Interstitial ordering on the pyrochlore lattice, with a hard core, V₂, V₃, V₃′ and V₄

The infinite pyrochlore lattice has sites (0,0,0), (1,1,0), (1,0,1), (0,1,1), repeated with periods (2,2,0), (2,0,2) and (0,2,2), with metric R² = x² + y² + z². Each site has an occupation n = 0 or 1, and H = Σ V nᵢnⱼ, counting each pair once, with couplings labelled by symmetry class. No two particles may form a pair of class 1. The particles model guest atoms in the octahedral sites of a spinel framework, ignoring any lower symmetry of the host.

class | R² | example | pairs per site
1 | 2 | (0,0,0) to (1,1,0) | 3
2 | 6 | (0,0,0) to (2,−1,1) | 6
3 | 8 | (0,0,0) to (−2,2,0), no site at its midpoint | 3
3′ | 8 | (0,0,0) to (2,2,0), a site at its midpoint | 3
4 | 10 | (0,0,0) to (−3,1,0) | 6

Bound the least energy per site E₀ at each filling θ from 0 to close packing, for (V₂, V₃, V₃′, V₄) = (20, 8, −2, −5), (4, −3, 1, 1), (5, 3, 4, 3) and (20, 18, 17, 8).

With spatial averages θ = ⟨n⟩ and P = ⟨nᵢnⱼ⟩, the energy per site is E = 6V₂P₂ + 3V₃P₃ + 3V₃′P₃′ + 6V₄P₄. An inequality that holds in every state of a small cluster can be averaged over all the cluster's symmetry images. That makes it a linear constraint on these moments in any configuration, periodic or not. Below, a, b, c, … are the values on a cluster's sites, in order, and brackets give the classes of their pairs. Coexisting domains of two structures attain the chord between their points (θ, E). Kanamori's method proves a chord to be E₀ by writing E minus the chord as a sum of nonnegative terms.

For (20, 8, −2, −5), E = 120P₂ + 24P₃ − 6P₃′ − 30P₄. A search of periodic cells suggests these structures, with moments (θ, P₂, P₃, P₃′, P₄):
I: the empty lattice; (0, 0, 0, 0, 0); E = 0
II: particles only at (0,0,0), (2,2,0), (−1,3,0), (1,5,0), (1,−2,3), (−1,0,3), (2,1,3), (0,3,3), with periods (4,4,0), (4,−4,0), (2,0,6) (48-site cell); (1/6, 0, 0, 1/18, 1/12); E = −17/6
III: particles only at (0,0,0), (1,4,1), with periods (2,0,2), (0,2,2), (2,2,−4) (8-site cell); (1/4, 1/24, 1/12, 1/6, 1/12); E = 7/2

On the regular tetrahedron a (0,0,0), b (2,2,0), c (2,0,2), d (0,2,2) [bc, bd, cd in class 3; ab, ac, ad in 3′], the integer N = b+c+d−a has ⟨N⟩ = 2θ and ⟨N²⟩ = 4θ + 6P₃ − 6P₃′, so N(N−1) ≥ 0 gives L₁ = θ + 3P₃ − 3P₃′ ≥ 0.
On the 6-site cluster a (0,−1,−1), b (3,0,−1), c (3,−1,0), d (0,0,0), e (1,1,0), f (1,0,1) [ad, bc, de, df, ef excluded; ae, af, be, cf in 2; bf, ce in 3; ab, ac, bd, cd in 4], ⟨af(1−b)(1−c) + ae(1−b)(1−c) + c(1−a)(1−d)(1−e)(1−f) + b(1−a)(1−d)(1−e)(1−f)⟩ = 2θ − 2P₃ − 4P₄, so L₂ = θ − P₃ − 2P₄ ≥ 0.
Chord I–II is exact, as E + 17θ = 2L₁ + 15L₂ + 120P₂ + 33P₃ ≥ 0.
On a (1,1,0), b (2,2,0), c (1,0,1), d (0,1,1), e (2,0,2), f (0,2,2) [ab, ac, ad, cd, ce, df excluded; ae, af, bc, bd, cf, de in 2; be, bf, ef in 3], N = a+b+c+d+e+f has ⟨N⟩ = 6θ and ⟨N²⟩ = 6θ + 12P₂ + 6P₃, so (N−1)(N−2) ≥ 0 gives L₃ = 1 − 6θ + 6P₂ + 3P₃ ≥ 0.
On a (1,1,0), b (2,2,0), c (1,0,1), d (0,1,1), e (3,2,1), f (2,0,2), g (3,1,2), add these lines, whose means follow the arrows:
  −(a + b + c + d + e + f + g) → −7θ
  ae + af + bc + bd + bg + cg + df + ef → 8P₂
  ag + bf + ce → 3P₃
  de + dg → 2P₄
Over 26 allowed states the least sum is −1, so L₄ = 1 − 7θ + 8P₂ + 3P₃ + 2P₄ ≥ 0.
Chord II–III is exact, as E − (76θ − 31/2) = 2L₁ + (57/2)L₂ + 2L₃ + (27/2)L₄ ≥ 0.
On the regular tetrahedron a (0,0,0), b (1,1,0), c (1,0,1), d (0,1,1) [all pairs excluded], only one particle fits, so L₅ = 1 − 4θ ≥ 0.
Also 1/4 − θ = (1/4)L₅, so III is close-packed.

So at chemical potential μ the ground state has θ = 1/6 for −17 < μ < 76. A linear program at fixed θ also bounds E₀, starting from the range that the one-site moment leaves each term alone (Fréchet's inequalities). The table gives its bound at the θ of II and III as larger clusters are admitted, and the worst gap there, relative to |E| = 7/2 of III.

θ | 1/6 | 1/4 | gap
each term alone (Fréchet) | −6 | −9 | 357%
plus L on ≤ 4 sites | −16/3 | −8 | 329%
plus L on ≤ 6 sites | −17/6 | 5/4 | 64%
plus L on ≤ 7 sites | −17/6 | 7/2 | 0

For (4, −3, 1, 1), E = 24P₂ − 9P₃ + 3P₃′ + 6P₄. The candidates are:
I: θ = 0, E = 0
IV: particles only where x + y − z ≡ 2 mod 8 (8-site cell); (1/8, 0, 1/8, 0, 0); E = −9/8
V: particles only where x − y − z ≡ 2 mod 4 (4-site cell); (1/4, 0, 1/4, 1/4, 0); E = −3/2

Chord I–IV is exact, as E + 9θ = 9L₂ + 24P₂ + 3P₃′ + 24P₄ ≥ 0.
On a (2,1,−1), b (1,2,−1), c (0,0,0), d (1,1,0), e (2,2,0), f (2,−1,1), g (1,0,1), k (0,1,1), l (−1,2,1), m (1,−1,2), o (2,0,2), p (−1,1,2), r (0,2,2), add:
  −6(c + d + g + k) → −24θ
  3(ac + bc + cf + cl + cm + cp) + do + dr + eg + ek + gr + ko → 24P₂
  −2(eo + er + or) − 6(af + bl + mp) → −24P₃
  3(ak + bg + dm + dp + fk + gl) + 2(ce + co + cr) → 24P₃′
  −3(ao + br + ef + el + mr + op) → −18P₄
Over 176 allowed states the least sum is −6, so L₆ = 1 − 4θ + 4P₂ − 4P₃ + 4P₃′ − 3P₄ ≥ 0.
Chord IV–V is exact, as E − (−3θ − 3/4) = 6L₂ + (3/4)L₆ + 21P₂ + (81/4)P₄ ≥ 0.
So θ = 1/8 for −9 < μ < −3. At θ = 1/4 the linear program's bound, with Fréchet's inequalities always kept, drops from −3/2 to −9/4 without L₆. No other single L matters there.

For (5, 3, 4, 3), E = 30P₂ + 9P₃ + 12P₃′ + 18P₄. The candidates are:
I: θ = 0, E = 0
VI: particles only where 3x − z ≡ 0 mod 12 (24-site cell); (1/12, 0, 0, 0, 0); E = 0
VII: particles only where 3x + z ≡ 1 mod 8 (16-site cell); (1/8, 0, 1/24, 0, 0); E = 3/8
VIII: particles only at (2,3,−3), (3,1,−2), (0,0,0), (2,3,1), (1,2,3), (0,0,4), (3,1,6), (1,2,7), with periods (4,0,0), (0,4,0), (0,0,12) (48-site cell); (1/6, 1/24, 0, 0, 0); E = 5/4
IX: particles only at (0,0,0), (2,3,1), (3,1,2), (1,2,3), with periods (4,0,0), (0,4,0), (0,0,4) (16-site cell); (1/4, 1/8, 0, 0, 0); E = 15/4

Chord I–VI is exact, as E = 30P₂ + 9P₃ + 12P₃′ + 18P₄ ≥ 0.
On a (1,1,0), b (2,2,0), c (1,0,1), d (0,1,1), e (3,2,1), f (2,3,1), g (2,0,2), k (3,1,2), l (0,2,2), m (1,3,2), o (2,1,3), p (1,2,3), add:
  −(a + b + c + d + e + f + g + k + l + m + o + p) → −12θ
  ae + af + ag + al + bc + bd + bk + bm + ck + cl + co + dg + dm + dp + eg + em + eo + fk + fl + fp + gp + kp + lo + mo → 24P₂
  ak + am + bg + bl + ce + cp + df + do + ep + fo + gl + km → 12P₃
  ao + ap + bo + bp + cf + cm + de + dk + el + fg + gm + kl → 12P₄
Over 163 allowed states the least sum is −1, so L₇ = 1 − 12θ + 24P₂ + 12P₃ + 12P₄ ≥ 0.
Chord VI–VII is exact, as E − (9θ − 3/4) = (3/4)L₇ + 12P₂ + 12P₃′ + 9P₄ ≥ 0.
On a cluster of 22 sites, optimized weights (not listed), checked on all 6,206 allowed states, give L₈ = 11 − 102θ + 144P₂ + 42P₃ + 39P₃′ + 78P₄ ≥ 0.
Chord VII–VIII is exact, as E − (21θ − 9/4) = (1/20)L₇ + (1/5)L₈ + (21/5)P₃′ + (9/5)P₄ ≥ 0.
On a (2,1,−1), b (0,0,0), c (1,1,0), d (2,2,0), e (2,−1,1), f (1,0,1), g (0,1,1), k (2,0,2), add:
  −(a + b + c + d + e + f + g + k) → −8θ
  ab + af + be + ce + ck + df + dg + gk → 8P₂
  ae + dk → 2P₃
  ag + bd + bk + eg → 4P₃′
  ak + de → 2P₄
Over 33 allowed states the least sum is −1, so L₉ = 1 − 8θ + 8P₂ + 2P₃ + 4P₃′ + 2P₄ ≥ 0.
On a (3,−1,0), b (4,0,0), c (1,1,0), d (2,2,0), e (2,−1,1), f (1,0,1), g (4,1,1), k (3,2,1), add:
  −(a + b + c + d + e + f + g + k) → −8θ
  af + ag + be + bk + ce + ck + df + dg → 8P₂
  ac + bd + eg + fk → 4P₃
  ad + ak + bc + bf + cg + de + ek + fg → 8P₄
Over 47 allowed states the least sum is −1, so L₁₀ = 1 − 8θ + 8P₂ + 4P₃ + 8P₄ ≥ 0.
Chord VIII–IX is exact, as E − (30θ − 15/4) = 3L₉ + (3/4)L₁₀ + 6P₄ ≥ 0.
So θ = 1/12 for 0 < μ < 9, θ = 1/8 for 9 < μ < 21 and θ = 1/6 for 21 < μ < 30. At θ = 1/4 the linear program's bound drops from 15/4 to 383/124 without L₉ and 57/16 without L₁₀. No other single L matters there.

For (20, 18, 17, 8), E = 120P₂ + 54P₃ + 51P₃′ + 48P₄. The candidates are:
I: θ = 0, E = 0
VI: θ = 1/12, E = 0
X: particles only at (1,3,−2), (0,0,0), (2,3,1), (3,0,3), with periods (4,0,0), (2,6,0), (2,0,6) (36-site cell); (1/9, 0, 0, 0, 1/36); E = 4/3
VIII: θ = 1/6, E = 5
IX: θ = 1/4, E = 15

Chord I–VI is exact, as E = 120P₂ + 54P₃ + 51P₃′ + 48P₄ ≥ 0.
Chord VI–X is exact, as E − (48θ − 4) = 4L₇ + 24P₂ + 6P₃ + 51P₃′ ≥ 0.
On a (2,1,−1), b (1,2,−1), c (0,0,0), d (1,1,0), e (2,2,0), f (3,3,0), g (1,0,1), k (0,1,1), l (3,2,1), m (2,3,1), o (2,0,2), p (3,1,2), r (0,2,2), s (1,3,2), add:
  −(c + f) − 2(a + b + d + e + g + k + l + m) → −18θ
  2(ac + af + ag + al + bc + bf + bk + bm + dl + dm + eg + ek) + gr + ko + ls + mp → 28P₂
  2(gl + km) + or + ps → 6P₃
  2(ak + am + bg + bl + ce + df) + co + cr + fp + fs → 16P₃′
  2(gm + kl) → 4P₄
  cl + cm + fg + fk − (cp + cs + fo + fr) → 0, in a further class 5, with R² = 14
Over 354 allowed states the least sum is −2, so L₁₁ = 1 − 9θ + 14P₂ + 3P₃ + 8P₃′ + 2P₄ ≥ 0.
On a cluster of 22 sites, optimized weights (not listed), checked on all 5,410 allowed states, give L₁₂ = 29 − 278θ + 444P₂ + 156P₃ + 201P₃′ + 126P₄ ≥ 0.
Chord X–VIII is not proved: E − (66θ − 543/88) = (273/88)L₇ + (12/11)L₁₁ + (3/44)L₁₂ + (63/22)P₃ + (1257/44)P₃′ ≥ 0 falls 15/88 short, at moments (25/176, 17/1056, 0, 0, 7/264) for which no structure was found.
Chord VIII–IX is exact, as E − (120θ − 15) = (51/4)L₉ + (9/4)L₁₀ + (39/2)P₃ + (9/2)P₄ ≥ 0.
So θ = 1/12 for 0 < μ < 48. This leaves out the structures next to an unproved chord. At θ = 1/4 the linear program's bound drops from 15 to 12 without L₉ and 231/16 without L₁₀. No other single L matters there.

The searches whose results were kept took 1 s, with candidate clusters and inequalities already listed.